The Jordan–Wigner solution of an XY model with three-spin terms on an open chain of four sites

Each site has a spin ½ with Pauli matrices X, Y, Z, and a string is a product of these. Enclose the lowest eigenvalue E₀ of
  (a) H = X₁X₂ + X₂X₃ + X₃X₄ − Y₁Y₂ + Y₂Y₃ − Y₃Y₄ − X₁Z₂X₃ − X₂Z₃X₄
  (b) H = 2X₁X₂ − X₂X₃ + 2X₃X₄ − 2Y₁Y₂ − 3Y₂Y₃ − 2Y₃Y₄ − 3X₁Z₂X₃ − 3X₂Z₃X₄
  (c) H = X₁X₂ + X₂X₃ + X₃X₄ + Y₁Y₂ + 2Y₂Y₃ + Y₃Y₄ − 2X₁Z₂X₃ − 2X₂Z₃X₄
  (d) H = −3X₁X₂ − 3X₂X₃ − 3X₃X₄ + 2Y₁Y₂ + 2Y₂Y₃ + 2Y₃Y₄ + 2X₁Z₂X₃ + 2X₂Z₃X₄

Bounds, including intermediate ones, are rounded outwards (lower ones down, upper ones up). Percentages come from the rounded numbers as printed.

(a) Let aⱼ = Z₁⋯Zⱼ₋₁Xⱼ and bⱼ = Z₁⋯Zⱼ₋₁Yⱼ, which all anticommute and square to 1. Then X₁X₂ = ia₂b₁, X₂X₃ = ia₃b₂, X₃X₄ = ia₄b₃, Y₁Y₂ = ia₁b₂, Y₂Y₃ = ia₂b₃, Y₃Y₄ = ia₃b₄, X₁Z₂X₃ = ia₃b₁, X₂Z₃X₄ = ia₄b₂. So H = Σ Mⱼₖ iaⱼbₖ. Rotating the a's and the b's separately makes M diagonal, so the levels are Σ ±ε over its singular values ε.

Here M = [[0, −1, 0, 0], [1, 0, 1, 0], [−1, 1, 0, −1], [0, −1, 1, 0]] and MMᵀ = [[1, 0, −1, 1], [0, 2, −1, 1], [−1, −1, 3, −1], [1, 1, −1, 2]], with characteristic polynomial x⁴ − 8x³ + 18x² − 13x + 1. Its roots x = ε² give
  0.29 < ε < 0.3, where it goes from about 0.029 to −0.030
  1.19 < ε < 1.2, where it goes from about −0.0099 to 0.017
  1.29 < ε < 1.3, where it goes from about 0.015 to −0.017
  2.19 < ε < 2.2, where it goes from about −0.77 to 1.5
The lowest level is at least −0.3 − 1.2 − 1.3 − 2.2 = −5 and at most −4.960.

So −5.000 ≤ E₀ ≤ −4.960, and the gap 2ε to the next level is at least 0.58. The term-by-term bound, −8, is 60% deeper than this lower bound.

(b) Here M = [[0, −2, 0, 0], [2, 0, −3, 0], [−3, −1, 0, −2], [0, −3, 2, 0]] and MMᵀ = [[4, 0, 2, 6], [0, 13, −6, −6], [2, −6, 14, 3], [6, −6, 3, 13]], with characteristic polynomial x⁴ − 44x³ + 572x² − 2297x + 256. Its roots x = ε² give
  0.33 < ε < 0.34, where it goes from about 13 to −2.0
  2.8 < ε < 2.81, where it goes from about −19 to 7.7
  3.4 < ε < 3.41, where it goes from about 28 to −9.3
  4.93 < ε < 4.94, where it goes from about −450 to 49
The lowest level is at least −0.34 − 2.81 − 3.41 − 4.94 = −11.5 and at most −11.460.

So −11.500 ≤ E₀ ≤ −11.460, and the gap 2ε to the next level is at least 0.66. The term-by-term bound, −18, is 57% deeper than this lower bound.

(c) Here M = [[0, 1, 0, 0], [1, 0, 2, 0], [−2, 1, 0, 1], [0, −2, 1, 0]] and MMᵀ = [[1, 0, 1, −2], [0, 5, −2, 2], [1, −2, 6, −2], [−2, 2, −2, 5]], with characteristic polynomial x⁴ − 17x³ + 84x² − 129x + 1. Its roots x = ε² give
  0.08 < ε < 0.09, where it goes from about 0.18 to −0.039
  1.89 < ε < 1.9, where it goes from about −0.0082 to 0.062
  1.92 < ε < 1.93, where it goes from about 0.011 to −0.11
  3.11 < ε < 3.12, where it goes from about −19 to 3.1
The lowest level is at least −0.09 − 1.9 − 1.93 − 3.12 = −7.04 and at most −7.000.

So −7.040 ≤ E₀ ≤ −7.000, and the gap 2ε to the next level is at least 0.16. The term-by-term bound, −11, is 56% deeper than this lower bound.

(d) Here M = [[0, 2, 0, 0], [−3, 0, 2, 0], [2, −3, 0, 2], [0, 2, −3, 0]] and MMᵀ = [[4, 0, −6, 4], [0, 13, −6, −6], [−6, −6, 17, −6], [4, −6, −6, 13]], with characteristic polynomial x⁴ − 47x³ + 623x² − 1777x + 1296. Its roots x = ε² give
  1.07 < ε < 1.08, where it goes from about 9.3 to −1.8
  1.54 < ε < 1.55, where it goes from about −9.6 to 4.3
  4.38 < ε < 4.39, where it goes from about 99 to −34
  4.91 < ε < 4.92, where it goes from about −209 to 30
The lowest level is at least −1.08 − 1.55 − 4.39 − 4.92 = −11.94 and at most −11.900.

So −11.940 ≤ E₀ ≤ −11.900, and the gap 2ε to the next level is at least 2.14. The term-by-term bound, −19, is 59% deeper than this lower bound.